Zero-point isotope shift between ²⁰⁵Tl¹²⁸Te and ²⁰⁵Tl¹³⁰Te

The ²Σ⁺ state of ²⁰⁵Tl¹²⁸Te, not rotating and with electron spin ignored, is modelled in cm⁻¹ on the whole line by

H = −0.4195207 d²/dx² + V, V = 12660y² + 200y³ + 1600y⁴ − 200y⁵, y = 1 − e⁻ˣ < 1.

Here x = 1.4(r − 2.729) for a bond length r in Å, and the reduced mass 78.75881 u gives the kinetic coefficient K = 0.4195207. V was fitted to B3LYP/def2-TZVPP energies from 2.53 to 3.02 Å (rms error 0.7 cm⁻¹ about its unrounded minimum) and made to keep a single well outside that range; the rounded numbers define H.

For ²⁰⁵Tl¹³⁰Te (reduced mass 79.51326 u) V is the same and K = 0.4155402. With E(K) the lowest eigenvalue, bound Δ = E(0.4195207) − E(0.4155402), and the rms spread of r in ²⁰⁵Tl¹²⁸Te. All claims are about this model, not about experiment.

Bounds, including derived ones and any figure marked "at least", are rounded outwards (lower ones down, upper ones up). Percentages of Δ come from the printed bounds, and ⟨V⟩ is the printed upper bound less the kinetic energy.

Sturm's theorem gives V ≥ 12663(y + 2.3×10⁻⁵)² − 0.014, a Morse curve, so at each K used below

E(K) ≥ 1.000023√(12663K) − K/4 − 0.014.

This is 72.7689 for ²⁰⁵Tl¹²⁸Te and 72.4233 for ²⁰⁵Tl¹³⁰Te. The state exp(−px − be⁻ˣ) has kinetic energy Kp/2. For ²⁰⁵Tl¹²⁸Te, p = 173.51 and b = 174 give 36.3955183 and ⟨V⟩ ≈ 36.4184001, so E ≤ 72.8139184, with energy variance 0.01170. For ²⁰⁵Tl¹³⁰Te, p = 174.21 and b = 174.7 give 36.1956291 and ⟨V⟩ ≈ 36.2723205, so E ≤ 72.4679496, with energy variance 0.007938. From V ≥ 12700y² − 1, the next levels are at least 217 and 216. Temple's inequality subtracts 0.01170/144.19 and 0.007938/143.53, leaving the lower bounds 72.8138371 and 72.4678942.

Subtracting gives 0.300 ≤ Δ ≤ 0.391 with the Morse bound. But H is linear in K, so E(K) is concave, and the slope Δ/0.0039805 lies between those of chords reaching a distance h further out on either side, to fictitious masses. Errors in E are then multiplied by 0.0039805/h, while curvature costs more as h grows. With h = 0.02, the Morse formula gives E(0.4395207) ≥ 74.4811 and E(0.3955402) ≥ 70.661, so

(74.4811 − 72.8139184)/0.02 ≤ Δ/0.0039805 ≤ (72.4679496 − 70.661)/0.02, or 0.331 ≤ Δ ≤ 0.360.

The table repeats this with three grades of bound on E, each also calculated at the fictitious masses. The last multiplies the trial state by a sextic in y (4 ms per mass), which gives [72.8138898, 72.8138899] and [72.4679313, 72.4679314] for the two real ones.

Δ from | Morse | Temple | Temple, 7 functions
subtraction | [0.300, 0.391] | [0.34588, 0.34603] | [0.3459584, 0.3459586]
h = 0.2 | [0.310, 0.404] | [0.311, 0.404] | [0.311, 0.404]
h = 0.06 | [0.330, 0.363] | [0.333, 0.361] | [0.333, 0.361]
h = 0.02 | [0.331, 0.360] | [0.3410, 0.3511] | [0.3411, 0.3511]
h = 0.004 | [0.299, 0.392] | [0.3442, 0.3477] | [0.3443, 0.3477]
h = 0.0008 | [0.12, 0.57] | [0.3446, 0.3474] | [0.3449, 0.3470]

With the Morse bound, chords at h = 0.02 narrow the width from 26% of Δ to 8.4%. With Temple's, subtraction (0.043% of Δ) beats the best chords (0.81%, at h = 0.0008). With 7 functions, subtraction (5.8×10⁻⁵% of Δ) beats the best chords (0.61%, at h = 0.0008). The table's best ends give 0.3459584 ≤ Δ ≤ 0.3459586 cm⁻¹. The harmonic rule √12660·(√0.4195207 − √0.4155402) = 0.346563 is too high by at least 0.00060; less the Morse term 0.0039805/4 it is 0.345568, too low by at least 0.00039.

The slope dE/dK is ⟨−d²/dx²⟩. Chords to K = 0.4195207 ± 0.0004, with 11 functions, put it between 86.685 and 86.728, so Heisenberg's inequality gives Var x ≥ 1/(4·86.728). In the other direction, the sum rule Σₙ(Eₙ − E₀)|x₀ₙ|² = 0.4195207 gives Var x ≤ 0.4195207/(E₁ − E₀). From V ≥ 12700y² − 1, E₂ ≥ 361, and Lehmann's method with 10 functions proves E₁ − E₀ ≥ 145.093. Dividing by the scale 1.4 Å⁻¹, the rms spread of r in ²⁰⁵Tl¹²⁸Te lies in [3.8349, 3.8409] pm. A grid solution has 3.8381 pm, with 0.28% of the sum rule beyond n = 1 (both uncertified). The harmonic value 3.83210 pm is too low by at least 0.0027 pm.

Gaps and ratios use the printed bounds unless stated. Intermediate decimals and uncertified values are each rounded from full precision, but the Morse term is subtracted from the harmonic rule as printed.